Anharmonic zero-point energy of trichloroamine

In dimensionless normal coordinates q ∈ ℝ⁶, without rotational and Coriolis terms, model trichloroamine (SMILES ClN(Cl)Cl) by H = Σωᵢ(pᵢ² + qᵢ²)/2 + V₃ + V₄ + 0.1Σqᵢ⁶, with pᵢ = −i∂ᵢ. In cm⁻¹, ω₁ = 618 (N–Cl stretch), ω₂ = 618 (N–Cl stretch), ω₃ = 541 (mixed), ω₄ = 352 (bend), ω₅ = 255 (bend) and ω₆ = 255 (bend), and

V₃ = −18(q₁³ + q₂q₄q₆) + 63(q₁²q₃ + q₂²q₃) − 24(q₁²q₄ + q₂²q₄) + 15q₁²q₅ + 54q₁q₂² + 29(q₁q₂q₆ + q₂q₃q₆) − 29q₁q₃q₅ + 18q₁q₄q₅ − 15q₂²q₅ − 23q₃²q₄ − 11(q₄q₅² + q₄q₆²) + 8.9q₅q₆²,
V₄ = 1.3(q₁⁴ + q₂⁴) + 2.6q₁²q₂² + 4.9(q₁²q₃² + q₂²q₃²) + 0.36(q₁²q₅² + q₂²q₆²) − 1.5(q₁²q₆² + q₂²q₅²) + 15q₁q₂²q₃ − 1.3q₃⁴ + 1.1q₃²q₄² + 0.48(q₃²q₅² + q₃²q₆²) + 0.38(q₄²q₅² + q₄²q₆²).

These are the leading terms, rounded, of a fit to B3LYP/def2-TZVPP gradients (dropping the other terms can break the symmetry), and the sextic wall is added by hand. Bound the lowest eigenvalue E. All claims are about this model, not about experiment.

Bounds, including any figure marked "at least", are rounded outwards (lower ones down, upper ones up), and the threshold for t is rounded up. Widths and percentages come from the printed numbers.

The wall is needed. Without it, the potential along q = t(0, 0, 1, 0, 0, 0) is 270.5t² − 1.3t⁴, negative beyond t = 14.5, so a wave packet moved out there has arbitrarily low energy.

The harmonic ground state has energy 1319.5, plus ¾(2.6 − 1.3) + ¼(2.6 + 9.8 + 0.72 − 3 + 1.1 + 0.96 + 0.76) = 4.21 from V₄ and 1.125 from the wall. So E ≤ 1324.835. At second order, V₃'s mean slopes lower this by 63²/1082 + 46.5²/704 + 4.45²/510 = 6.7784, and its three-quantum states by 2.3715 (0.5584 from q₁²q₃). The result, 1315.6851, is no bound.

For polynomials Wᵢ(q), ‖(∂ᵢ + Wᵢ)ψ‖² ≥ 0 says that pᵢ² ≥ ∂ᵢWᵢ − Wᵢ². So E ≥ L if the potential plus Σωᵢ(∂ᵢWᵢ − Wᵢ²)/2 − L is a sum of squares. A semidefinite program finds W and Gram matrices of sizes 50 and 34, which are then made exact and checked. The slack is the distance from L to the best upper bound, 1315.656, relative to the 9.18 by which the harmonic state lies above that.

terms in Wᵢ | coefficients | L | slack | time
linear | 24 | 932.0 | 4180% | 900 ms
linear, and qᵢ², qᵢ³ | 34 | 1132.7 | 1990% | 900 ms
any quadratic (without qᵢ³) | 92 | 1297.8 | 195% | 1.0 s
cubic in qᵢ and one other mode | 132 | 1286.9 | 313% | 1.3 s
any cubic | 268 | 1314.90 | 8.2% | 3.5 s

Ritz's method gives E ≤ 1318.08 with up to 2 quanta (28 states), 1315.676 with up to 4 quanta (210 states), 1315.658 with up to 6 quanta (924 states) and 1315.656 with up to 10 quanta (8008 states).

The last certificate's largest terms are

W₁ ≈ 0.995q₁ + 0.071q₁q₃ − 0.03q₁² − 0.027q₁q₄
W₂ ≈ 1.002q₂ + 0.077q₂q₃ + 0.065q₁q₂ − 0.025q₂q₄
W₃ ≈ 0.999q₃ + 0.086 + 0.036q₁² + 0.028q₂²
W₄ ≈ 1.002q₄ − 0.085 − 0.025q₂² − 0.023q₃²
W₅ ≈ 0.999q₅ − 0.034q₁q₃ − 0.026q₄q₅ + 0.023
W₆ ≈ 0.999q₆ + 0.046q₂q₃ + 0.042q₁q₂ − 0.026q₄q₆

To first order, 63q₁²q₃ calls for 2·63/1777 = 0.071 as the coefficient of q₁q₃ in W₁; the optimum has 0.071. The dual program is a relaxation: it minimizes the energy over moments of q that obey just these inequalities. The next table gives the fall in L when one Wᵢ alone is kept linear, and uncertified moments for linear W / cubic W / the best Ritz state.

mode | loss | ⟨q⟩ | ⟨q²⟩ | ⟨q⁴⟩
1 (618) | 34 | 0.014 / 0.003 / 0.003 | 0.828 / 0.509 / 0.508 | 19.12 / 0.76 / 0.78
2 (618) | 27 | 0 | 0.752 / 0.507 / 0.507 | 14.46 / 0.72 / 0.77
3 (541) | 5.9 | −0.089 / −0.119 / −0.118 | 0.821 / 0.519 / 0.517 | 12.17 / 0.80 / 0.80
4 (352) | 0.45 | 0.135 / 0.134 / 0.133 | 0.844 / 0.517 / 0.516 | 10.88 / 0.80 / 0.80
5 (255) | 0.25 | −0.027 / −0.018 / −0.018 | 0.826 / 0.504 / 0.503 | 8.80 / 0.76 / 0.76
6 (255) | 0.32 | 0 | 0.708 / 0.504 / 0.503 | 10.43 / 0.76 / 0.76

Of the first row's slack, the second row (one-mode terms) removes 52%, and the fourth (those and pairs of modes) 93%. For this model of trichloroamine, 1314.90 ≤ E ≤ 1315.656, a width of 0.057% of E. The harmonic value 1319.5 is too high by at least 3.8, and the second-order one is too high by at least 0.029. With the wall raised from 0.1, the same methods give [1316.4, 1318.0] (width 1.6) at 0.3 and [1321.3, 1325.7] (width 4.4) at 1.

Gaps and ratios use the printed bounds unless stated. Intermediate decimals and uncertified values are each rounded from full precision. The final lower bound is the row 'any cubic', and needs its whole certificate, not just the terms printed.